A Delsarte–Yudin test of an eigenspace embedding of the point graph of a generalized quadrangle of order (5, 3) as a ground state of 1/r² on S⁴⁹

N = 96 classical particles lie on the unit sphere in ℝ⁵⁰, and r is the chord between two. The energy E sums 1/r² over all 4560 pairs, and E₀ is its minimum. The candidate is the vertices of the point graph of a generalized quadrangle of order (5, 3), which is distance-regular with intersection array {20, 15; 1, 4}, projected on the eigenspace −4 of its adjacency matrix and normalized.

Bounds are rounded outwards (lower ones down, upper ones up). Unlike other decimals, differences from a bound (also as percentages) use its printed value.

A vertex has 20, 75 others at graph distances 1, 2. The eigenvalue equation for the inner products t_i at distance i reads 20t₁ = −4, 1 + 4t₁ + 15t₂ = −4t₁, so they are −1/5, 1/25. Their squares sum to 48/25 over all vertices, which confirms the dimension 96/(48/25) = 50.

With t = x·y = 1 − r²/2, a pair has f(t) = 1/(2 − 2t). The zonal polynomials of S⁴⁹ are P₁ = t, P₂ = (50t² − 1)/49, P₃ = (52t³ − 3t)/49, … Decimals are calculated from unrounded values, and then rounded.
t | partners n | f | P₂ | P₃
−1/5 | 20 | 5/12 | 1/49 | 23/6125
1/25 | 75 | 25/48 | −23/1225 | −1823/765625
So E/N = ½ Σ n f = 2275/96. The candidate's structure factors S_k = 1 + Σ n P_k are S₁ = 0, S₂ = 0, S₃ = 27456/30625, so it's a 2-design. Any configuration's S_k are sums of squares, and for h = Σ c_k P_k,
2E/N = 96c₀ − h(1) + Σ n (f − h) + Σ_(k≥1) c_k S_k.
A bound needs h ≤ f and c₁, c₂, … ≥ 0.

Interpolating f at its own −1/5, −1/5, 1/25, 1/25 gives Newton coefficients 5/12, 25/72, 625/1728, 15625/41472, and h = 42295/82944 + (375725/718848) P₁ + (13475/27648) P₂ + 0.3550241 P₃. It proves E₀/N ≥ 23.5387, and misses the candidate by (c₃S₃)/2 ≈ 0.159.

In an ideal 2-design, the 95 partners would have Σt = −1, Σt² = 23/25. Radau quadrature puts them at −1 and the root of 1175t + 1, that is at −1, −0.0009, with weights 0.92, 94.08. Let h touch f nearby. The divided differences of f at −1, 0, 0 are
order 0: 1/4, 1/2, 1/2
order 1: 1/4, 1/2
order 2: 1/4
Newton's products expand as
t + 1 = 1 + P₁
(t + 1)t = 1/50 + P₁ + (49/50) P₂
So h = 101/200 + (1/2) P₁ + (49/200) P₂. The slack f − h = (1/4)(t + 1)t²/(1 − t) is nonnegative on [−1, 1). Hence E₀/N ≥ (96c₀ − h(1))/2 = (96 × 101/200 − 5/4)/2, and
23.6150 ≤ E₀/N ≤ 23.6980.

These bounds differ by 0.0830, which is 15% of the 0.557 saved over random positions. Of the slack, 80.4% comes from t = −1/5 and 19.6% from t = 1/25.

Lower degrees give 23.50 (degree 1, contacts at −0.011).